The mixture A₂BC in a three-dimensional trap, with Gaussian forces

Two bosons A of mass 1, one particle B of mass 4 and one particle C of mass 2 move in ℝ³, each with p²/2m + ½mx² (ħ = ω = 1). A pair at distance r has V = 2 exp(−r²/4) for AA, V = −2 exp(−r²/4) for AB, V = −8 exp(−r²/4) for AC and V = −8 exp(−r²/4) for BC. E is the ground-state energy.

Bounds, including those on the pairs' levels, are rounded outwards (lower ones down, upper ones up). The gap and percentages come from the printed numbers.

The total mass is 2 + 4 + 2 = 8. Post's identity makes H − 3/2 a sum of pair terms ½wp² + ½kr² + V, with k = mm′/8 and w = (m + m′)²/(8mm′). Bazley's projection certifies their levels.
pair | number | k | w | √(wk) | first order | level ≥
AA | 1 | 1/8 | 1/2 | 0.2500 | 0.3750 + 1.0887 | 1.0134
AB | 2 | 1/2 | 25/32 | 0.6250 | 0.9375 − 1.3301 | −0.4913
AC | 2 | 1/4 | 9/16 | 0.3750 | 0.5625 − 4.9618 | −5.8063
BC | 1 | 1 | 9/16 | 0.7500 | 1.1250 − 6.1822 | −5.5891
So E ≥ 1.5 + 1.0134 − 2 × 0.4913 − 2 × 5.8063 − 5.5891 = −15.6709.

The internal kinetic energy of A₂ can be reshared, since any normalized mix of pᵢ − P/N, pⱼ − P′/N′ and two species' relative momentum is conjugate to r, with P and P′ their total momenta. A share s from N bosons of total mass M gives like pairs w = 4s/M, and n unlike pairs √w = Σ√(s(N − 1)²/Mn) + √((M + M′)²/8MM′n). A gives 0.025 (was 1/4) to AA, 0.259 (was 1/2) to AB and 0.716 (was 1/4) to AC (0.52 s to optimize).
pair | w, rounded down | √(wk) | first order | level ≥
AA | 0.025 × 2 ≥ 0.050000 | 0.07906 | 0.1186 + 1.6047 | 0.8493
AB | [√(0.259 × 1/4) + √(9/32)]² ≥ 0.61589 | 0.5549 | 0.8324 − 1.3852 | −0.6497
AC | [√(0.716 × 1/4) + √(1/4)]² ≥ 0.85208 | 0.4615 | 0.6923 − 4.5277 | −5.3361
BC | 9/16 ≥ 0.56250 | 0.7500 | 1.1250 − 6.1822 | −5.5891
Now E ≥ 1.5 + 0.8493 − 2 × 0.6497 − 2 × 5.3361 − 5.5891 = −15.2114.

From above take exp(−½Σar²), with a = 0.048 for AA, 0.8 for AB, 0.93 for AC and 2 for BC. A pair has ⟨r²⟩ = (3/2)R and ⟨exp(−r²/4)⟩ = (1 + R/4)^(−3/2), where R is its resistance in a network of conductances a. Modes within A have stiffness 2 × 0.048 + 1 × 0.8 + 1 × 0.93 = 1.826. Energies are rounded up.
pair | R | (3/4)a(1/m + 1/m′) | (3/4)kR | ⟨V⟩ | all such pairs
AA | 2/1.826 ≈ 1.0953 | 0.0720 | 0.1027 | 1.3912 | 1.5659
AB | (1/2)/1.826 + 1/2.5637 ≈ 0.6639 | 0.7500 | 0.2490 | −1.5885 | −1.1790
AC | (1/2)/1.826 + 1/2.749 ≈ 0.6376 | 1.0463 | 0.1196 | −6.4082 | −10.4846
BC | 1/2.8601 ≈ 0.34964 | 1.1250 | 0.2623 | −7.0550 | −5.6677
With the centre of mass, E ≤ −14.2654.

So −15.2114 ≤ E ≤ −14.2654. The gap 0.9460 is 3.9% of the trial state's Σ|⟨V⟩| = 24.4, and resharing closed 33% of Post's. Gaussians of the unrounded widths overshoot the reshared levels by totals of 0.6788 for AA, 0.0120 for AB, 0.0996 for AC and 0.0030 for BC, leaving 0.1526 for the trial state's extra kinetic energy and rounding. Attraction wins, as E is below the free 6. Without the trap this state has internal energy −16.867 or less, so some of the atoms bind by themselves.

Changing only AB gives:
V for AB | A's share to AB | Post | reshared | upper
2 exp(−r²/4) | 0.036 | −10.472 | −9.664 | −8.129
−exp(−r²/4) | 0.198 | −14.199 | −13.679 | −12.688
−4 exp(−r²/4) | 0.363 | −18.785 | −18.395 | −17.486